Local-energy lower bounds in the Pᵉ sector of charges −1, −1, +3 with masses 6, 1, ∞

Particles 1, 2 and 3 have charges −1, −1, +3 and masses 6, 1, ∞, and move in continuous space. With ħ = 1,
H = p₁²/12 + p₂²/2 − 3/r₁ − 3/r₂ + 1/r₁₂,
where r₁ and r₂ are measured from particle 3.
The Pᵉ sector has L = 1 and even parity. It has no s orbitals, so its continuum starts at E∞ = −6.75, the 2p energy of the pair (1, 3). Bound the bottom E₁ of its spectrum from below without knowing any higher level, with gaps relative to the binding energy B = E∞ − E₁.

Bounds and the final range are rounded outwards (lower ends down, upper ends up). Gaps come from the printed numbers.

Barta's inequality. Every function of the sector with L_z = 1 is A times a function of r₁, r₂, r₁₂, with wⱼ = xⱼ + iyⱼ and A = w₁z₂ − z₁w₂. Take φ = N exp(−S) with N = A, which needn't be normalizable. Writing ψ = φf gives ⟨H⟩ = ∫ |φ|² Σᵢ|∇ᵢf|²/(2mᵢ) + ⟨Hφ/φ⟩, so E₁ is at least the infimum of the local energy Hφ/φ = V + Σᵢ(ΔᵢS − |∇ᵢS|² + 2∇ᵢS·∇ᵢN/N)/(2mᵢ), as the kinetic energy annihilates N. The poles of the potential V cancel if S's slope in each distance is exactly that pair's reduced mass times its attraction, divided by 1 plus the order of N's zero where that pair meets, here 6 × 3/2, 1 × 3/2 and −(6/7) × 1/2. That gives S₀ = 9r₁ + 1.5r₂ − (3/7)r₁₂ and, with θᵢ the angle at particle i,
Hφ/φ = −447/56 + (9/14) cos θ₁ + (9/14) cos θ₂.
This is least on a straight line, since a stationary triangle would need all three cosines' coefficients to share a strict sign. With particle 1, 2 or 3 in the middle it is −447/56, −447/56 or −375/56, so E₁ ≥ −447/56. Dropping the repulsion gives −7.875, which is better. From above, 111 Hylleraas terms give E₁ ≤ −7.256737, which sets the scale B ≈ 0.5067.

Cubic corrections. Take S = S₀ + P/(ℓ² + r₁² + r₂²) with ℓ = 0.5, where the cubic P leaves those slopes unchanged wherever two particles meet. Hφ/φ is concave in P, so the best P solves a convex problem. Its terms were dropped one at a time, always the one least missed on a sample of triangles. The table admits them in the reverse order, and gives the best bound so far:
term added | E₁ ≥ | gap/B
r₁³ | −447/56 | 1.4
r₂² | −447/56 | 1.4
r₂(r₁² − r₁₂²) | −7.609 | 0.70
r₂³ | −7.448 | 0.38
r₁² | −7.373 | 0.23
r₁₂³ | −7.365 | 0.21
[r₁r₂(r₁ + r₂ − r₁₂) + r₁₂(r₁² + r₂²)/2] | −7.3224 | 0.13
r₁(r₂² − r₁₂²) | −7.3007 | 0.087
r₁₂² | −7.2915 | 0.069
r₁₂(r₁² − r₂²) | −7.2911 | 0.068
With all the terms, ℓ = 0.2 gives −7.3036, ℓ = 1 gives −7.3016, ℓ = 3 gives −7.37 and ℓ = 7 gives −7.46.

Certificates. Clearing denominators turns Hφ/φ − E into a polynomial of degree 11, and its Bernstein coefficients are checked to be nonnegative on boxes of size and shape that cover all triangles, however large. With P's coefficients rounded, which can cost a little,
P = 0.35r₂² − 0.82r₁³ − 0.22r₂(r₁² − r₁₂²) proves E₁ ≥ −7.611;
P = 0.0797r₂² − 0.816r₁³ − 0.147r₂³ − 0.226r₂(r₁² − r₁₂²) proves E₁ ≥ −7.448;
P = 0.179r₁² + 0.0939r₂² − 0.662r₁³ − 0.365r₂³ − 0.136r₁₂³ − 0.127r₁(r₂² − r₁₂²) − 0.359r₂(r₁² − r₁₂²) + 0.24[r₁r₂(r₁ + r₂ − r₁₂) + r₁₂(r₁² + r₂²)/2] proves E₁ ≥ −7.3029. On a few triangles, the local energy of S₀ compares as follows with that for the last P, whose three parts use the unrounded slopes:
r₁, r₂, r₁₂ | Hφ/φ for S₀ | S's three slopes | V | terms linear in S | quadratic term | Hφ/φ
0.2, 0.4, 0.2 | −7.982 | 8.97, 1.35, −0.304 | −17.50000 | 18.11665 | −7.71239 | −7.09574
0.2, 0.4, 0.4 | −7.259 | 8.95, 1.42, −0.263 | −20.0000 | 20.2561 | −7.2986 | −7.0425
0.2, 0.4, 0.6 | −6.696 | 8.96, 1.54, −0.294 | −20.833 | 21.280 | −7.037 | −6.590
0.2, 1, 1.2 | −6.696 | 8.97, 1.22, −0.109 | −17.167 | 17.052 | −7.154 | −7.269
0.4, 0.2, 0.2 | −7.982 | 8.65, 1.51, −0.345 | −17.500 | 18.105 | −7.480 | −6.875
0.4, 2, 2 | −7.288 | 8.95, 1.09, −0.0317 | −8.500 | 8.481 | −7.236 | −7.255
1, 0.4, 0.8 | −7.588 | 8.32, 1.64, −0.276 | −9.25000 | 10.07774 | −6.94547 | −6.11773
1.2, 1.6, 2 | −7.082 | 8.49, 1.39, −0.124 | −3.875 | 3.784 | −6.744 | −6.835

What holds the cubic bound down at ℓ = 0.5. The dual optimum (uncertified) is a distribution over the triangles where Hφ/φ is least. Each row merges nearby triangles and shows the heaviest:
weight | r₁, r₂, r₁₂
43% | infinitely large, as ≈ 0 : 1.00 : 1.00 (flat)
42% | 0.30, 1.05, 1.16
11% | 0.09, 1.04, 0.95 (flat)
4% | infinitely large, as 1.00 : 0.50 : 0.50 (flat)
< 1% | all others

Higher degrees. Take S = S₀ + P/(ℓ² + r₁² + r₂²)ⁿ, with P of degree 2n + 1 and ℓ from a coarse scan:
n | coefficients | ℓ | E₁ ≥ | gap/B | seconds
1 | 10 | 0.5 | −7.2911 | 0.068 | 2
2 | 40 | 0.5 | −7.25916 | 0.0048 | 20
3 | 98 | 0.8 | −7.257142 | 8.0e-4 | 100
So −7.257142 ≤ E₁ ≤ −7.256737. The binding energy lies between 0.506737 and 0.507142.